A donor in a parabolic well and a perpendicular magnetic field

The confinement has ω_z = 0.5, and B = 0.5 lies along z. In effective atomic units and without spin, H = ½(p + A)² + 0.125z² − 1/r, with A = (−0.25y, 0.25x, 0). Enclose E, the lowest level with L_z = m = −3 and even parity under z → −z, in the 3D continuum.

Bounds, including intermediate ones, are rounded outwards (lower ones down, upper ones up). Gaps and percentages come from the printed numbers.

In this sector H = H₀ − 1/r with H₀ = ½p² + 0.03125ρ² + 0.125z² − 0.75, where ρ² = x² + y². Its transverse frequency is 0.25. Its spectrum in the sector starts at E₀ = 4·0.25 + 0.5·0.5 − 0.75 = 0.5.

Dropping the harmonic terms leaves the Coulomb level n = 4, so E ≥ −1/32 − 0.75. By the diamagnetic inequality, 0.445(p + A)² − 1/r ≥ −0.5/0.89. The rest of H is at least 0.1104, so E ≥ −0.4514. The tangent 0.03125ρ² ≥ 0.6927 − 3.83875/ρ² turns |m| = 3 into 1.15 and n into 2.15, so dropping the well in z, E ≥ −0.1655. Giving 0.105p² to the attraction puts its level n = 4 at −0.03125/0.21. Then H₀ − 0.105p² starts at 1.25·√0.79 − 0.75 ≥ 0.3610. Together, E ≥ 0.2121. From above, the trial function r³ e^(−λr) with nℓ = 4f has ⟨H⟩ = 0.5λ² − 0.25λ − 0.75 + 0.9375/λ², and λ = 1.2 gives E ≤ 0.3211.

To prove E ≥ ε, show that H − ε has no negative eigenvalue. For a share t of the kinetic energy, write H − ε = [t(p² + λ²)/2 − 1/r] + W. The bracket is diagonal in the Sturmians, which are Coulomb functions with the common exponent λ and ⟨1/r⟩ = 1. Its entries are tλn − 1, with n = radial nodes + ℓ + 1, so only the first few are negative. If W ≥ 0, then W ≥ WP(PWP)⁻¹PW for any projector P (Aronszajn), and with P on a few Sturmians that leaves a finite matrix. For one function φ, with w = ⟨s, Wφ⟩ on each Sturmian s, the determinant changes sign, so that one negative eigenvalue is lifted, if ⟨φ, Wφ⟩ + Σw²/(tλn − 1) < 0. Sturmians left out of a table have w = 0.

Take t = 0.1567, λ = 1.5 and ε = 0.2215. Then H₀ − 0.07835p² starts at 1.25·√0.8433 − 0.75 ≥ 0.39789. That is at least ε + tλ²/2 = 0.3977875, so W ≥ 0. For the single Sturmian φ with nℓ = 4f,
  Wφ = [5.0598/r − 2.0965 + 0.03125ρ² + 0.125z²]φ.
The table has each operator's element between s and φ at λ = 1. By scaling, w is their sum with the weights −2.0965/1.5 ≈ −1.397667, 0.03125/1.5³ ≈ 0.009259259 and 0.125/1.5³ ≈ 0.03703704, plus 5.0598 for s = φ.
s (nℓ) | overlap | ρ² | z² | w | tλn − 1 | w²/(tλn − 1)
4f | 4 | 80 | 10 | 0.58024 | −0.0598 | −5.6301
5f | −√2 | −60√2 | −15√2/2 | 0.79809 | 0.17525 | 3.6345
6f | 0 | 40 | 5 | 0.55556 | 0.4103 | 0.75225
6h | 0 | −8√5 | 8√5 | 0.49690 | 0.4103 | 0.60178
7f | 0 | −4√30/3 | −√30/6 | −0.10143 | 0.64535 | 0.015942
7h | 0 | 4√15/3 | −4√15/3 | −0.14344 | 0.64535 | 0.031882
The last column and ⟨φ, Wφ⟩ = 0.58024 add up to −0.014 < 0. That lifts the bracket's only negative entry, so E ≥ 0.2215.

Now P takes all Sturmians with n ≤ N. The upper bound is Rayleigh–Ritz's in the same shells, with its own λ, and both are checked in interval arithmetic.
N | functions | λ | t | lower | upper | gap/binding | seconds, given λ
4 | 1 | 1.4 | 0.17 | 0.2222 | 0.322 | 0.36 | 0.01
5 | 2 | 1.3 | 0.1846 | 0.2226 | 0.277 | 0.20 | 0.01
6 | 4 | 1.5 | 0.1552 | 0.2242 | 0.238 | 0.050 | 0.02
8 | 9 | 1.5 | 0.1551 | 0.22449 | 0.2264 | 0.0069 | 0.01
10 | 16 | 2 | 0.1042 | 0.22447 | 0.22473 | 9.4e-4 | 0.02
13 | 30 | 2.5 | 0.07321 | 0.2245914 | 0.2245951 | 1.3e-5 | 0.02
17 | 56 | 2.5 | 0.073 | 0.22459230 | 0.22459249 | 6.9e-7 | 0.01
λ and t are only roughly tuned in each row, so a row can do worse than an earlier bound. The binding energy obeys 0.27540751 ≤ E₀ − E ≤ 0.27540770, and relative gaps use its lower end. The earlier lower bounds fall short of the best upper one by 365% (free atom), 245% (diamagnetic inequality), 142% (tangent), 4.5% (shared kinetic energy) and 1.1% (one-function projection). For a host like ZnSe (mass 0.16, permittivity 9) the energy unit is 53.8 meV, so this level lies about 14.8 meV below E₀ at 37.1 T.

Keeping only the lowest angular momenta, at N = 13 and the same λ, with t searched afresh:
max ℓ | its weight in ψ at N = 17 (uncertified) | lower | upper
3 | 0.9611 | 0.2208 | 0.263
5 | 0.0372 | 0.22450 | 0.2275
7 | 0.0016 | 0.224587 | 0.22478
9 | 7.0e-5 | 0.2245913 | 0.224604

The best Ritz function's moments (uncertified), with the first trial's in brackets, are ⟨1/r⟩ ≈ 0.285 (0.300), ⟨ρ²⟩ ≈ 14.0 (13.9) and ⟨z²⟩ ≈ 0.959 (1.74).

Varying B:
B | E₀ | binding at least | at most
0.175 | 0.3375 | 0.17241 | 0.17242
0.35 | 0.425 | 0.23492 | 0.23493
0.5 | 0.5 | 0.27540 | 0.27541
0.7 | 0.6 | 0.31961 | 0.31963

The sector's lowest level of H + gρ² is concave in g, and its slope is the mean ⟨ρ²⟩. So the chords between lower bounds at ±g and E ≤ 0.22459249 enclose that mean.
g | lower at g | lower at −g | mean ≥ | ≤
0.009 | 0.34358654 | 0.08844733 | 13.2 | 15.2
0.0009 | 0.23714737 | 0.21186988 | 13.94 | 14.14
0.00009 | 0.22585523 | 0.22332771 | 14.030 | 14.054
The magnetic moment is −dE/dB = 1.5 − 0.125⟨ρ²⟩, so it lies between −0.2568 and −0.2537.